A one-dimensional complex A₂B with contact forces

The real line holds two bosons A of mass 4 and charge −1 and one particle B of mass 1 and charge 3. H = Σpᵢ²/2mᵢ + Σgᵢⱼδ(xᵢ − xⱼ) over three pairs (ħ = 1), with the charges' products g(AA) = 1 and g(AB) = −3. Is A₂B stable, and where is the bottom E of its spectrum?

Decimal bounds, including those on the margin of stability, are rounded outwards (lower ones down, upper ones up). Percentages come from the printed bounds.

A pair of reduced mass μ has the cusp exp(−κ|x|), with κ = −μg: κ(AA) = −1 × 2 = −2 and κ(AB) = 3 × 4/5 = 12/5. So AB is bound at −½ × 12/5 × 3 = −18/5.

Hall–Post: the internal kinetic energy is the sum of the pairs' relative ones with weights (mᵢ + mⱼ)/9, and each weight divides that pair's energy. Dropping the AA repulsion leaves E ≥ −2 × (18/5)/(5/9) = −324/25 = −12.9600.

Barta: E is at least the least Hψ/ψ of any positive ψ. The product ψ of the three cusps cancels every δ, and decays in each gap at the rate a = Σκ of the pairs spanning it. With vᵢ = −∂ᵢ ln ψ/mᵢ, the two orderings up to reflection have
ordering | a | v | Hψ/ψ = −Σ½mv² | probability
AAB | 2/5, 24/5 | −1/10, −11/10, 24/5 | −1/50 − 121/50 − 288/25 = −349/25 | 1/7
ABA | 2/5, 2/5 | −1/10, 0, 1/10 | −1/50 − 1/50 = −1/25 | 6/7
The least value, in AAB, proves E ≥ −349/25 = −13.9600. The probabilities go as 1/Πa, halved for ABA with no separate mirror image, and averaging gives E ≤ −71/35 ≤ −2.0285.

The v need not be a gradient. Squaring ∂ᵢ + mᵢvᵢ proves E ≥ −max Σ½mv² whenever the separation speeds of two neighbours, before and after their exchange, add up to at least −2g: −2 for AA and 6 for AB. The optimum rounds to this, with v reversed and negated in mirror images.
ordering | v | Σ½mv²
AAB | 0, −0.91, 3.65 | 8.31745
ABA | −1.44, 0, 1.44 | 8.2944
In AAB, for instance, AA has 2 × (−0.91) = −1.82 and AB has 4.56 + 1.44 = 6 with ABA. Hence E ≥ −8.31745.

For an upper bound, let the rate in a gap depend freely on the two groups that it separates: a = 2.7 for A–AB and 4.1 for B–A₂.
ordering | probability | v | Σ½mv² | contacts Σga
AAB | 0.5684 | −0.675, −0.35, 4.1 | 9.561 | 2.7 − 12.3 = −9.6
ABA | 0.4316 | −0.675, 0, 0.675 | 1.823 | −8.1 − 8.1 = −16.2
The unrounded entries give E ≤ −6.2270, and sums of 3, 8 and 24 such functions, with identical particles told apart and then symmetrized, give −6.5869, −6.6842 and −6.6958 (0.85 s).

Against E ≤ −6.6958, relative gaps are 94% for Hall–Post, 108% for Barta and 24% for the unrounded v, whose bound is −8.3120 (7 ms). Dropping the AA repulsion lowers that to −9.000. Uncertified, the optimum's multipliers (and the trial state) give probability 0.760 (0.615) to AAB and 0.240 (0.385) to ABA, while ⟨δ⟩ is under 0.01 (1.22) for AA and 2.77 (2.43) for AB.

Thresholds are −18/5 for A + AB and 0 for B + A₂. So A₂B is stable, by at least 3.0958 and at most 4.7120, against A + AB.